Second-order bounds on the occupation of 2b₁ in O₂NH

O₂NH is planar (yz), with N–H in that order along the twofold axis z. It has N–O = 1.21 Å, N–H = 1.05 Å and ∠ONH = 116°. Ĥ is the Coulomb Hamiltonian of 16 electrons (8 more are frozen) in 11 orbitals: 2b₂² 4a₁² 5a₁² 3b₂² 1b₁² 4b₂² 6a₁² 1a₂² of Hartree–Fock (RHF) in cc-pVDZ, and the lowest 3 of the 4 virtual combinations closest to the STO-3G space. Its rounded integrals define a finite-basis problem, not the continuum one. Energies are in Eh, with totals counted from E(RHF) = −204.636 Eh. The Fock levels are 2b₂ −1.430 (68% on O), 4a₁ −1.010 (47% on N), 5a₁ −0.808 (71% on O), 3b₂ −0.739 (81% on O), 1b₁ −0.728 (54% on N), 4b₂ −0.518 (100% on O), 6a₁ −0.511 (86% on O), 1a₂ −0.463 (100% on O), 2b₁ 0.139 (54% on O), 7a₁ 0.431 (57% on H) and 8a₁ 0.639 (50% on O). Percentages are uncertified weights of orbitals on sets of like atoms and, below, of vectors in excitations i → a of the RHF determinant (only the largest are listed).

ψ is the lowest of 2361 ¹A₁ states (in C₂v), and A is the occupation of 2b₁, the number of electrons in that orbital. Operators are projected on these states. Enclose ⟨A⟩ in ψ with a width quadratic in the error of the trial states φ: the normalized Møller–Plesset wavefunctions through a given order. A sharp floor under the second level may be used. Bounds are rounded outwards. Widths are taken from the printed bounds; other table entries, intermediate steps and diagnostics use unrounded values.

As exceptions, shares of the width and ratios quoted in the text come from the printed numbers. The bound s on the sine of φ's angle to ψ is rounded up.

The one-electron matrix of A has the rounded eigenvalues 0 (×10), 1. Filling the unrounded ones from either end with 8 pairs gives A₋ = 0 ≤ A ≤ A₊ = 2. The second ¹A₁ level (47% 6a₁² → 2b₁²), rounded down, is β = 0.316. A verified Cholesky factorization of Ĥ − β plus a rank-one term proves that only ψ lies below it (this step needs the whole matrix, and is not timed below). Let E and a be the means in φ, r = (Ĥ − E)φ, σ = ‖r‖ and f = (A − a)φ. By Temple and Eckart, the sine of φ's angle to ψ is at most s = σ/√(σ² + (β − E)²).

For x ⊥ φ, subtracting [Ĥ, |x⟩⟨φ| − |φ⟩⟨x|] from A leaves ⟨A⟩ unchanged since ψ is an eigenstate (the hypervirial theorem). In φ, the mean becomes a′ = a − 2⟨r, x⟩ and the spread ρ = ‖f − Kx‖, where K is Ĥ − E projected off φ. Splitting ψ along and across φ then puts ⟨A⟩ between a′ ∓ 2sρ + s²(A∓ − a′ ∓ 2σ‖x‖), and solving Kx ≈ f removes the term linear in s.

Order 4 has E = −0.1137 and σ = 0.02768, so s = 0.02768/√(0.02768² + 0.4297²) ≈ 0.0643. It has a = 0.10965, ‖f‖ = 0.4267 and ⟨r, f⟩ = −0.00153. On f, K has mean 1.0619 and root mean square 1.1837, so the best multiple is x = (1.0619/1.1837²) f = 0.758 f, with ρ = 0.4267×√(1 − (1.0619/1.1837)²) ≈ 0.19. With x minimizing ρ among m vectors f, Kf, …:
m | ms | ρ | ‖x‖ | a′ | 2sρ | lower | upper
0 | – | 0.427 | 0 | 0.10965 | 0.0549 | 0.05 | 0.18
1 | 13 | 0.188 | 0.323 | 0.11197 | 0.0242 | 0.087 | 0.145
2 | 29 | 0.117 | 0.428 | 0.11357 | 0.0151 | 0.097 | 0.137
4 | 49 | 0.0624 | 0.510 | 0.11419 | 0.00802 | 0.105 | 0.131
8 | 74 | 0.00768 | 0.572 | 0.11488 | 0.000988 | 0.113 | 0.124
16 | 110 | 0.000139 | 0.573 | 0.11489 | 1.79×10⁻⁵ | 0.1142 | 0.1229

At m = 16 the bounds are 0.11489 − 1.79×10⁻⁵ − 0.00413×(0.115 + 0.032) and 0.11489 + 1.79×10⁻⁵ + 0.00413×(1.885 + 0.032). The two terms in ρ are then 0.41% of the width, against 84% at m = 0. The last x is 72% 1a₂² → 2b₁², 14% 1b₁ → 2b₁ and 4.5% RHF, and its largest contribution to a′ − a is 0.0031 (1a₂² → 2b₁²).

Diagonalization gives 0.1151, from which these errors are counted. Each row uses the first m within 15% of its best width, and the last column divides its width by 0.115, the distance from RHF's 0 to the uncertified true 0.115 (A₋ or A₊ marks a bound no better than that):
φ | dimension | σ | s | error of a | of the last a′ | width at m = 0 | m used | lower | upper | relative width
RHF | 1 | 0.429 | 0.806 | −0.12 | −0.12 | 1.3 | 0 | A₋ | 1.3 | 11
order 1 | 94 | 0.170 | 0.380 | −0.054 | −0.016 | 0.59 | 8 | 0.05 | 0.40 | 3.0
order 2 | 1279 | 0.0758 | 0.175 | −0.029 | −0.0034 | 0.28 | 8 | 0.102 | 0.175 | 0.63
order 3 | 2361 | 0.0423 | 0.0981 | −0.012 | −0.00079 | 0.19 | 16 | 0.112 | 0.133 | 0.18
order 4 | 2361 | 0.0277 | 0.0643 | −0.0054 | −0.00019 | 0.13 | 16 | 0.1142 | 0.1229 | 0.076
order 6 | 2361 | 0.0165 | 0.0383 | −0.00091 | −1.3×10⁻⁵ | 0.071 | 16 | 0.1148 | 0.1179 | 0.027
order 8 | 2361 | 0.0110 | 0.0257 | −0.00015 | −2.7×10⁻⁶ | 0.047 | 16 | 0.1149 | 0.1164 | 0.013

For RHF the commutator gains less than 15%. From order 1 to order 8, s falls 15-fold, the plain width 13-fold and the corrected one 230-fold. The largest changes of occupation from RHF are 1b₁ −0.029, 1a₂ −0.084, 2b₁ +0.115, 7a₁ +0.026 and 8a₁ +0.030 (uncertified).

Changing N–O from 1.21 Å, with new orbitals, order 8 gives:
N–O | RHF | range | s | m | ρ | a′ | lower | upper
1.10 Å | 0 | [0, 2] | 0.0059 | 16 | 7.6×10⁻⁵ | 0.078689 | 0.078685 | 0.078755
1.40 Å | 0 | [0, 2] | 0.14 | 16 | 0.00029 | 0.192 | 0.187 | 0.227

So ⟨A⟩ rises at each step from 1.10 Å to 1.40 Å.